Charge transfer with four strictly correlated electrons on 8 sites of a square lattice

A finite lattice model has four electrons, at most one per site. The sites are A (1,0), B (0,1), C (1,1), D (2,1), E (3,1), F (2,2), G (3,2), H (1,3):

    A
  B C D E
      F G
    H

The gate-screened pair energy 100(1/r − 1/√(r² + 36)) is rounded to w = 84, 54, 34, 29, 20, 18, 17 at squared distances r² = 1, 2, 4, 5, 8, 9, 10. For 0 ≤ x ≤ 0.9 the mean occupations are ρ = A 0.5, B 0.7, C x, D 0.3, E 0.9 − x, F 0.6, G 0.5, H 0.5. A plan is a mixture of configurations (lists of occupied sites) with these means, and V(x) is the least mean repulsion of any plan.

The pair energies are
   B  C  D  E  F  G  H
A 54 84 54 29 29 20 18
B    84 34 18 29 17 29
C       84 34 54 29 34
D          84 84 54 29
E             54 84 20
F                84 54
G                   29

Lower bounds. For a potential u on the sites, let c be the least of repulsion minus summed u over the 70 configurations. Averaging over a plan gives V(x) ≥ c + Σ u_i ρ_i(x), a line of slope u_C − u_E. Each u below is optimal at the stated x, and a configuration that attains c is in brackets.
1. At x = 0, u = (9, 9, 42, 94, 99, 89, 82, 0) has c = 213 − 206 = 7 (ABEF) and Σuρ = 222.5 − 57x, so V ≥ 229.5 − 57x.
2. At x = 0.9, u = (61, 69, 138, 88, 0, 83, 24, 8) has c = 334 − 351 = −17 (ABCF) and Σuρ = 171 + 138x, so V ≥ 154 + 138x.
3. Lines 1 and 2 cross at x ≈ 0.39, where u = (30, 23, 90, 75, 46, 86, 66, 0) has c = 213 − 185 = 28 (ABEF) and Σuρ = 179.6 + 44x, so V ≥ 207.6 + 44x.
4. Lines 1 and 3 cross at x ≈ 0.22, where u = (21, 9, 67, 89, 69, 109, 89, 0) has c = 213 − 208 = 5 (ABEF) and Σuρ = 215.5 − 2x, so V ≥ 220.5 − 2x.
5. Lines 2 and 3 cross at x ≈ 0.57, where u = (33, 26, 93, 78, 7, 86, 27, 0) has c = 284 − 223 = 61 (ABDF) and Σuρ = 129.5 + 86x, so V ≥ 190.5 + 86x.
6. Lines 1 and 4 cross at x ≈ 0.16, where u = (21, 9, 62, 111, 96, 109, 94, 0) has c = 213 − 235 = −22 (ABEF) and Σuρ = 248.9 − 34x, so V ≥ 226.9 − 34x.
7. Lines 3 and 4 cross at x ≈ 0.28, where u = (30, 18, 85, 98, 69, 109, 89, 0) has c = 213 − 226 = −13 (ABEF) and Σuρ = 229 + 16x, so V ≥ 216 + 16x.
8. Lines 3 and 5 cross at x ≈ 0.41, where u = (30, 23, 90, 75, 7, 86, 27, 0) has c = 213 − 146 = 67 (ABEF) and Σuρ = 125 + 83x, so V ≥ 192 + 83x.
9. Lines 2 and 5 cross at x ≈ 0.70, where u = (41, 49, 116, 86, 0, 83, 24, 8) has c = 284 − 259 = 25 (ABDF) and Σuρ = 146.4 + 116x, so V ≥ 171.4 + 116x.
10. Lines 1 and 6 cross at x ≈ 0.11, where u = (21, 9, 59, 111, 99, 106, 94, 0) has c = 213 − 235 = −22 (ABEF) and Σuρ = 249.8 − 40x, so V ≥ 227.8 − 40x.
11. Lines 5 and 9 cross at x ≈ 0.64, where u = (37, 41, 101, 75, 0, 83, 24, 4) has c = 284 − 236 = 48 (ABDF) and Σuρ = 133.5 + 101x, so V ≥ 181.5 + 101x.
12. Lines 2 and 9 cross at x ≈ 0.79, where u = (43, 51, 120, 88, 0, 83, 24, 8) has c = 284 − 265 = 19 (ABDF) and Σuρ = 149.4 + 120x, so V ≥ 168.4 + 120x.
13. Lines 9 and 11 cross at x ≈ 0.67, where u = (41, 49, 109, 79, 0, 83, 24, 8) has c = 284 − 252 = 32 (ABDF) and Σuρ = 144.3 + 109x, so V ≥ 176.3 + 109x.

Upper bounds. At both ends, and wherever the highest line changes, a plan attains it:
x = 0: 0.3 AEFH + 0.2 ABEF + 0.2 BDEG + 0.1 BDGH + 0.1 BEFG + 0.1 BEGH costs 0.3·204 + 0.2·213 + 0.2·291 + 0.1·192 + 0.1·286 + 0.1·197 = 229.5.
Lines 1 and 10, x = 1.7/17 = 0.1: 0.3 ABEF + 0.2 AEFH + 0.2 BDGH + 0.1 BDEG + 0.1 BEFG + 0.1 CEGH costs 0.3·213 + 0.2·204 + 0.2·192 + 0.1·291 + 0.1·286 + 0.1·230 = 223.8.
Lines 10 and 6, x = 0.9/6 = 0.15: 0.35 ABEF + 0.2 BDGH + 0.15 CEGH + 0.1 AEFH + 0.1 BEFG + 0.05 ADGH + 0.05 BDEF costs 0.35·213 + 0.2·192 + 0.15·230 + 0.1·204 + 0.1·286 + 0.05·204 + 0.05·303 = 221.8.
Lines 6 and 4, x = 6.4/32 = 0.2: 0.4 ABEF + 0.3 BDGH + 0.1 AEFH + 0.1 CEFG + 0.1 CEGH costs 0.4·213 + 0.3·192 + 0.1·204 + 0.1·339 + 0.1·230 = 220.1.
Lines 4 and 7, x = 4.5/18 = 0.25: 0.4 ABEF + 0.25 BDGH + 0.1 CEFH + 0.1 CEGH + 0.05 ABFG + 0.05 ADGH + 0.05 CEFG costs 0.4·213 + 0.25·192 + 0.1·250 + 0.1·230 + 0.05·233 + 0.05·204 + 0.05·339 = 220.
Lines 7 and 3, x = 8.4/28 = 0.3: 0.4 ABEF + 0.3 BDGH + 0.1 ACFG + 0.1 CEFH + 0.1 CEGH costs 0.4·213 + 0.3·192 + 0.1·300 + 0.1·250 + 0.1·230 = 220.8.
Lines 3 and 8, x = 15.6/39 = 0.4: 0.3 ABEF + 0.3 BDGH + 0.1 ACFG + 0.1 ACGH + 0.1 BCEF + 0.1 CEFH costs 0.3·213 + 0.3·192 + 0.1·300 + 0.1·214 + 0.1·273 + 0.1·250 = 225.2.
Lines 8 and 5, x = 1.5/3 = 0.5: 0.3 BDGH + 0.2 ABEF + 0.2 BCEF + 0.1 ACFG + 0.1 ACFH + 0.1 ACGH costs 0.3·192 + 0.2·213 + 0.2·273 + 0.1·300 + 0.1·273 + 0.1·214 = 233.5.
Lines 5 and 11, x = 9/15 = 0.6: 0.3 BCEF + 0.2 ACGH + 0.2 BDGH + 0.1 ABDF + 0.1 ABFG + 0.1 ACFH costs 0.3·273 + 0.2·214 + 0.2·192 + 0.1·284 + 0.1·233 + 0.1·273 = 242.1.
Lines 11 and 13, x = 5.2/8 = 0.65: 0.25 ACGH + 0.25 BCEF + 0.15 ABDF + 0.15 BDGH + 0.1 BCFG + 0.05 ABFH + 0.05 ACFH costs 0.25·214 + 0.25·273 + 0.15·284 + 0.15·192 + 0.1·297 + 0.05·213 + 0.05·273 = 247.15.
Lines 13 and 9, x = 4.9/7 = 0.7: 0.2 ABDF + 0.2 ACGH + 0.2 BCEF + 0.1 ACFH + 0.1 BCFG + 0.1 BCGH + 0.1 BDGH costs 0.2·284 + 0.2·214 + 0.2·273 + 0.1·273 + 0.1·297 + 0.1·222 + 0.1·192 = 252.6.
Lines 9 and 12, x = 3/4 = 0.75: 0.25 ABDF + 0.2 BCGH + 0.15 ACGH + 0.15 BCEF + 0.1 ACFH + 0.1 BCFG + 0.05 CDGH costs 0.25·284 + 0.2·222 + 0.15·214 + 0.15·273 + 0.1·273 + 0.1·297 + 0.05·259 = 258.4.
Lines 12 and 2, x = 14.4/18 = 0.8: 0.2 ABDF + 0.2 ACFH + 0.2 BCGH + 0.1 ACGH + 0.1 BCDG + 0.1 BCEF + 0.1 BCFG costs 0.2·284 + 0.2·273 + 0.2·222 + 0.1·214 + 0.1·302 + 0.1·273 + 0.1·297 = 264.4.
x = 0.9: 0.3 ACFH + 0.2 BCDG + 0.2 BCGH + 0.1 ABCF + 0.1 ABDF + 0.1 BCFG costs 0.3·273 + 0.2·302 + 0.2·222 + 0.1·334 + 0.1·284 + 0.1·297 = 278.2.
Mixing neighbouring plans attains it in between, so V is exact throughout. Its greatest sag below its end-to-end chord is 25.94, and relative to that the largest gap was 66% with 2 lines, 26% with 3 or 4, 7.5% with 5 to 8, 2.1% with 9 or 10 and 0.72% with 11 or 12.

At a kink two potentials are optimal, so their difference stops a combination of counts n from fluctuating:
x | slope | in every optimal plan
0.1 | −57 → −40 | 17n(CDF) + 12n(AG) = 29
0.15 | −40 → −34 | n(CF) − n(E) = 0
0.2 | −34 → −2 | 5n(C) − 5n(G) − 22n(D) − 27n(E) = −27, and also n(DE) = 1
0.25 | −2 → 16 | 2n(C) + n(ABD) = 2
0.3 | 16 → 44 | 28n(BC) + 23n(AH) = 51
0.4 | 44 → 83 | n(EG) = 1
0.5 | 83 → 86 | n(ABCD) = 2
0.6 | 86 → 101 | 18n(B) + 11n(C) + 7n(AH) − 4n(E) = 25, and also n(ABEH) = 2
0.65 | 101 → 109 | 2n(BC) + n(ADH) = 4
0.7 | 109 → 116 | n(CD) = 1
0.75 | 116 → 120 | 2n(C) + n(ABD) = 3
0.8 | 120 → 138 | n(ABC) = 2
For any bias b between 44 and 83, V(x) − bx is least at x = 0.4.